Density-matrix bounds for singlet ZnGe as its bond stretches, (6e, 8o)

The bond length is set to r = 2, 2.41, 2.9, 3.5, 4.1, 4.8 and 6 Å. At each point H is the Coulomb Hamiltonian of 6 electrons in the 8 natural orbitals of a ¹A₂ CASSCF/cc-pVDZ solution, with 28 inner orbitals (14 a₁, 2 a₂, 6 b₁, 6 b₂) kept full. This finite model is defined by its integrals in double precision, and its lower bounds say nothing about the continuum.

Orbitals at 2.41 Å (C2v labels; main atomic weights; outer means beyond the valence shells):
1 (a₁): σ; Ge 4s 75%, Zn 4s 20%
2 (a₁): mixed σ; Zn 4s 48%, Ge 4p 30%
3 (b₁), 4 (b₂): Ge 4pπ
5 (a₁): σ*; Ge 4p 58%, Zn 4s 28%
6 (b₁), 7 (b₂): π*; Zn 4p 79%, Ge 4p 11%, non-valence 10%
8 (a₁): outer Ge dδ

E(r) is H's lowest singlet eigenvalue, in millihartree (mEh) from −3853.083 hartree. The correlation energy will mean its depth below Φ, the closed-shell determinant of these orbitals with most weight in that state (or the lowest, where none has any). How do the lower bounds hold up along this path, and what do they prove about its shape?

Energy bounds are rounded outwards (lower ones down, upper ones up). The gaps and percentages that follow come from the printed numbers.

⟨H⟩ is linear in the one- and two-electron density matrices (the moments), so its minimum under conditions that every state obeys is a lower bound, here certified in interval arithmetic. The minimizing moments are called the optimum. With annihilators a, occupations n = a†a and their total N, ⟨B†B⟩ ≥ 0 for any linear combination B of monomials aa (D), a†a† (Q) or a†a (G). For aaa (T1) or a†aa (T2), the three-electron terms cancel in ⟨B†B + BB†⟩ ≥ 0. The moments are spin-invariant, and obey the sum rules ⟨X(N − 6)⟩ = ⟨XS_z⟩ = 0 for X = 1 or a†a.

Full CI gives the trial state Ψ (¹A₂), which is numerically exact, so the gaps below are the lower bounds' own slack.
r | natural occupations | weight of Φ | correlation energy | E ≤
2 Å | 1.97 1.88 0.99 0.99 0.10 0.03 0.03 0.02 | < 0.01 | 84.1 | −32.948
2.41 Å | 1.97 1.88 0.99 0.99 0.09 0.03 0.03 0.02 | < 0.01 | 81.3 | −81.331
2.9 Å | 1.96 1.90 0.99 0.99 0.06 0.04 0.04 0.02 | < 0.01 | 74.3 | −75.298
3.5 Å | 1.95 1.91 1.00 1.00 0.04 0.04 0.03 0.02 | < 0.01 | 73.2 | −69.141
4.1 Å | 1.95 1.91 1.00 1.00 0.05 0.05 0.03 0.02 | < 0.01 | 74.6 | −68.139
4.8 Å | 1.95 1.91 1.00 1.00 0.05 0.05 0.03 0.02 | < 0.01 | 75.1 | −67.838
6 Å | 1.95 1.90 1.00 1.00 0.05 0.05 0.03 0.02 | < 0.01 | 75.3 | −67.725
At every point, Φ is a poor reference. It may lie well above the Hartree–Fock determinant, which would make the relative gaps there look smaller.

Lower bounds, with each gap as a share of the correlation energy:
r | DQ | DQG | DQG+T1 | DQG+T1+T2
2 Å | −327 (350%) | −53.5 (24%) | −47.55 (17%) | −34.747 (2.1%)
2.41 Å | −371 (356%) | −102.7 (26%) | −96.15 (18%) | −83.124 (2.2%)
2.9 Å | −387 (420%) | −96.3 (28%) | −89.18 (19%) | −76.696 (1.9%)
3.5 Å | −456 (528%) | −80.48 (15%) | −75.07 (8.1%) | −69.389 (0.34%)
4.1 Å | −503 (583%) | −76.30 (11%) | −71.23 (4.1%) | −68.190 (0.068%)
4.8 Å | −554 (647%) | −75.24 (9.9%) | −70.12 (3.0%) | −67.852 (0.019%)
6 Å | −624 (739%) | −74.95 (9.6%) | −69.74 (2.7%) | −67.729 (0.0053%)
mean seconds | 0.2 | 0.3 | 0.6 | 3.3

Next is the DQG optimum, uncertified. An eigenvalue is the least value of a condition's mean square over B with coefficients of norm 1 (– if above −10⁻⁵). At 2 Å, 2.41 Å, 2.9 Å and 3.5 Å another singlet is so close that the optimum may resemble a mixture of states.
r | DQG gap | largest difference from Ψ's occupations | T1 eigenvalue | T2 eigenvalue | gap closed by T1
2 Å | 20.552 | 0.033 | −0.022 | −0.032 | 29%
2.41 Å | 21.369 | 0.032 | −0.028 | −0.039 | 31%
2.9 Å | 21.002 | 0.041 | −0.033 | −0.040 | 34%
3.5 Å | 11.339 | 0.030 | −0.016 | −0.024 | 48%
4.1 Å | 8.161 | 0.025 | −0.013 | −0.023 | 62%
4.8 Å | 7.402 | 0.023 | −0.013 | −0.023 | 69%
6 Å | 7.225 | 0.023 | −0.012 | −0.022 | 72%

At 2.41 Å, where the DQG gap is largest in mEh, Ψ has the leading weights |22110000⟩ 0.902, |20112000⟩ 0.032, |12110001⟩ 0.011 (digits are occupations of that point's natural orbitals, in order). The DQG optimum violates T1, for example on orbitals 3, 4 [Ge 4pπ] and 6, 7 [π*]. Take B₁ = a₇↓a₆↑a₄↑, B₂ = a₇↑a₆↓a₄↑ and B₃ = a₄↓a₄↑a₃↑ (braces are anticommutators).
rounded mean of | Ψ | DQG
{B₁†, B₁} = n₄↑n₆↑n₇↓ + (1−n₄↑)(1−n₆↑)(1−n₇↓) = 1 − n₄↑ − n₆↑ − n₇↓ + n₄↑n₆↑ + n₄↑n₇↓ + n₆↑n₇↓ | 0.485 | 0.491
{B₂†, B₂} = n₄↑n₆↓n₇↑ + (1−n₄↑)(1−n₆↓)(1−n₇↑) | 0.492 | 0.488
{B₃†, B₃} = n₃↑n₄↑n₄↓ + (1−n₃↑)(1−n₄↑)(1−n₄↓) | 0.016 | 0.003
{B₁†, B₂} = [n₄↑ + (1−n₄↑)]a†₆↑a†₇↓a₇↑a₆↓ = a†₆↑a†₇↓a₇↑a₆↓ | −0.004 | −0.001
{B₁†, B₃} = −[n₄↑ + (1−n₄↑)]a†₆↑a†₇↓a₄↓a₃↑ = −a†₆↑a†₇↓a₄↓a₃↑ | −0.041 | −0.048
{B₂†, B₃} = −[n₄↑ + (1−n₄↑)]a†₆↓a†₇↑a₄↓a₃↑ = −a†₆↓a†₇↑a₄↓a₃↑ | 0.041 | 0.043
For B = B₁ − B₂ + 8B₃, the last column gives ⟨B†B + BB†⟩ = 0.491 + 0.488 + 64×0.003 + 2×0.001 − 16×0.048 − 16×0.043 = −0.283, against 0.697 in Ψ. Alone, this 3×3 block gains next to nothing.

That optimum also violates T2, for example on orbitals 1 [σ], 2 [mixed σ] and 5 [σ*]. Take B₁ = a†₅↓a₂↑a₁↑ and B₂ = a†₁↓a₅↑a₂↑.
rounded mean of | Ψ | DQG
{B₁†, B₁} = n₁↑n₂↑(1−n₅↓) + (1−n₁↑)(1−n₂↑)n₅↓ = n₅↓ + n₁↑n₂↑ − n₁↑n₅↓ − n₂↑n₅↓ | 0.917 | 0.914
{B₂†, B₂} = (1−n₁↓)n₂↑n₅↑ + n₁↓(1−n₂↑)(1−n₅↑) | 0.014 | 0.004
{B₁†, B₂} = [n₂↑ + (1−n₂↑)]a†₁↑a†₁↓a₅↓a₅↑ = a†₁↑a†₁↓a₅↓a₅↑ | −0.042 | −0.096
In the last column the cross term's size exceeds the Cauchy–Schwarz limit √(0.914×0.004) = 0.060. For B = B₁ + 7B₂, ⟨B†B + BB†⟩ = 0.914 + 49×0.004 − 14×0.096 = −0.234, against 1.015 in Ψ. Alone, this 2×2 block gains next to nothing.

At 6 Å, Ψ has the leading weights |22110000⟩ 0.919, |20112000⟩ 0.023, |20110200⟩ 0.023. The DQG optimum violates T1, for example on orbitals 1 [Ge 4sσ], 3 [Ge 4pπ], 7 [Ge 4pσ] and 8 [outer Ge dδ]. Take B₁ = a₈↑a₇↑a₃↓ and B₂ = a₇↑a₃↑a₁↓.
rounded mean of | Ψ | DQG
{B₁†, B₁} = n₃↓n₇↑n₈↑ + (1−n₃↓)(1−n₇↑)(1−n₈↑) = 1 − n₃↓ − n₇↑ − n₈↑ + n₃↓n₇↑ + n₃↓n₈↑ + n₇↑n₈↑ | 0.490 | 0.490
{B₂†, B₂} = n₁↓n₃↑n₇↑ + (1−n₁↓)(1−n₃↑)(1−n₇↑) | 0.008 | 0.004
{B₁†, B₂} = −[n₇↑ + (1−n₇↑)]a†₃↓a†₈↑a₃↑a₁↓ = −a†₃↓a†₈↑a₃↑a₁↓ | 0.056 | 0.063
In the last column the cross term's size exceeds the Cauchy–Schwarz limit √(0.490×0.004) = 0.044. For B = B₁ − 6B₂, ⟨B†B + BB†⟩ = 0.490 + 36×0.004 − 12×0.063 = −0.122, against 0.106 in Ψ. Alone, this 2×2 block, the better of two tried, gives E ≥ −74.92, closing 0.4% of the gap.

One point's lower bound and another's upper bound enclose E(6 Å) − E(2.41 Å), which the trial energies put at 13.606.
conditions | at least | at most | width over that
DQG | −74.95 − (−81.331) = 6.381 | −67.725 − (−102.7) = 34.975 | 210%
DQG+T1 | −69.74 − (−81.331) = 11.591 | −67.725 − (−96.15) = 28.425 | 124%
DQG+T1+T2 | −67.729 − (−81.331) = 13.602 | −67.725 − (−83.124) = 15.399 | 13%
DQG+T1+T2 proves that 2.41 Å is the lowest of these points in this orbital space, whereas DQG+T1 cannot rule out 2.9 Å.